Sturmian bounds for H₅⁴⁺ as a bow tie

Nucleus 1 (charge 1) is at (0,0,0); nuclei 2,3 (charge 1) are at height z = 1.6, 1 from the z axis, at azimuths 0° and 180°; nuclei 4,5 (charge 1) are at height z = −1.6, 1 from the z axis, at azimuths 0° and 180°. They are held fixed. An electron in ℝ³, at distances r₁, …, r₅ from them, has H = −½Δ − 1/r₁ − … − 1/r₅ in atomic units. We enclose its ground energy E.

Bounds are rounded outwards (lower ones down, upper ones up), and the ratios Mv/v up for E's lower bound and down for its upper one. Gaps and percentages of −E come from the printed bounds.

The point group D₂h makes the sites within {2–5} equivalent. The table gives the distances Rᵢⱼ, the potential of the other charges Zⱼ, and ⟨H⟩ (rounded up) in each nucleus's own 1s orbital. Distances, overlaps and matrices are shown rounded, but used unrounded.
site | to 1 | to 2 | to 3 | to 4 | to 5 | Σ Zⱼ/Rᵢⱼ | 1s energy
1 | 0 | 1.89 | 1.89 | 1.89 | 1.89 | 2.12 | −2.47
2 | 1.89 | 0 | 2 | 3.2 | 3.77 | 1.61 | −2.04
Site 1 gives E ≤ −2.47, and merging all 5 units of charge gives E ≥ −12.5.

In the inner product of −½Δ + k²/2, k/rᵢ = Σₙ Pᵢₙ/n, where Pᵢₙ projects on the n² Sturmians of shell n about site i (hydrogen orbitals, all with exponent k). So H ≥ −k²/2 exactly when K = Σ ZᵢPᵢₙ/n is at most k (Birman–Schwinger). Past shell N, replacing 1/n by 1/(N+1) raises K and gives a lower bound on E, while replacing it by 0 gives an upper bound. As Σₙ Pᵢₙ = 1, either leaves a finite matrix.

For N = 1, K ≤ 2.5 + ½Σ ZᵢPᵢ₁, and that sum's nonzero eigenvalues are those of Mᵢⱼ = S(Rᵢⱼ)Zⱼ, with the overlap S(R) = (1+kR)e^(−kR). For a positive v, the top one lies between the least and greatest (Mv)ᵢ/vᵢ (Collatz–Wielandt). At k = 3.1, S(1.89) = 0.020, S(2) = 0.015, S(3.2) = 0.00054 and the rest are under 0.0005. Here are M, with its columns summed over equivalent sites, and a v:
M | 1 | 2–5 | v | Mv/v
1 | 1 | 0.079 | 1 | 1.079
2 | 0.020 | 1.015 | 1 | 1.035
So K ≤ 2.5 + 1.079/2 ≤ 3.1, and E ≥ −4.805.
For the upper bound, K ≥ Σ ZᵢPᵢ₁. At k = 1.55, S(1.89) = 0.211, S(2) = 0.185, S(3.2) = 0.042 and S(3.77) = 0.020. Here are M, with its columns summed over equivalent sites, and a v:
M | 1 | 2–5 | v | Mv/v
1 | 1 | 0.843 | 3 | 1.561
2 | 0.211 | 1.246 | 2 | 1.562
So K reaches 1.561 ≥ 1.55, and E ≤ −1.20125.

More shells, with k tuned, give these bounds in interval arithmetic. Only functions invariant under D₂h are needed, as the ground state is positive.
N | functions | tail 5/(N+1) | lower | upper | gap/(−E) | time
1 | 2 | 5/2 | −4.59 | −1.21 | 129% | 20 ms
2 | 6 | 5/3 | −3.06 | −1.77 | 49% | 20 ms
3 | 15 | 5/4 | −2.73 | −2.25 | 18% | 20 ms
4 | 28 | 1 | −2.66 | −2.51 | 5.7% | 30 ms
6 | 76 | 5/7 | −2.633 | −2.604 | 1.1% | 50 ms
8 | 160 | 5/9 | −2.627 | −2.613 | 0.53% | 80 ms
12 | 476 | 5/13 | −2.6231 | −2.6186 | 0.17% | 0.5 s
16 | 1056 | 5/17 | −2.6222 | −2.6202 | 0.076% | 1.9 s
20 | 1980 | 5/21 | −2.6219 | −2.6208 | 0.042% | 7.7 s
From N = 12 to 20 the gap falls like N^−2.8. The upper bound passes site 1's −2.47 by N = 4. An uncertified Ritz calculation in 215 Gaussians gives −2.6214.

A cut only misprices the weight beyond it. Here, uncertified, are the N = 20 trial state's weights ⟨Pᵢₙ⟩ in percent, the Gaussians' ⟨1/rᵢ⟩ = −∂E/∂Zᵢ, and the same derivative of the N = 2 lower bound.
site | n=1 | 2 | 3 | 4 | 5 | n>5 | ⟨1/rᵢ⟩ | at N=2
1 | 54.6 | 31.3 | 10.7 | 1.5 | 0.9 | 1.0 | 1.08 | 1.35
2 | 9.1 | 20.7 | 32.5 | 23.7 | 8.2 | 5.8 | 0.561 | 0.890
So ⟨−½Δ⟩ ≈ −2.621 + 1.08 + 4×0.561 ≈ 0.70. Cutting only some sites from 12 shells to 2 drops the lower bound from −2.624 to −3.003 for {2–5} (14% of −E) and −2.632 for {1} (0.31%).

Taking one nucleus away, with the others fixed, releases its repulsion less the rise in E:
removed | N | new E | repulsion lost | net energy released
1 | 16 | [−1.7859, −1.7833] | [2.1199, 2.1200] | [1.2813, 1.2851]
2 | 10 | [−2.1575, −2.1515] | [1.6074, 1.6075] | [1.1370, 1.1442]
Losing nucleus 1 provably releases most among these.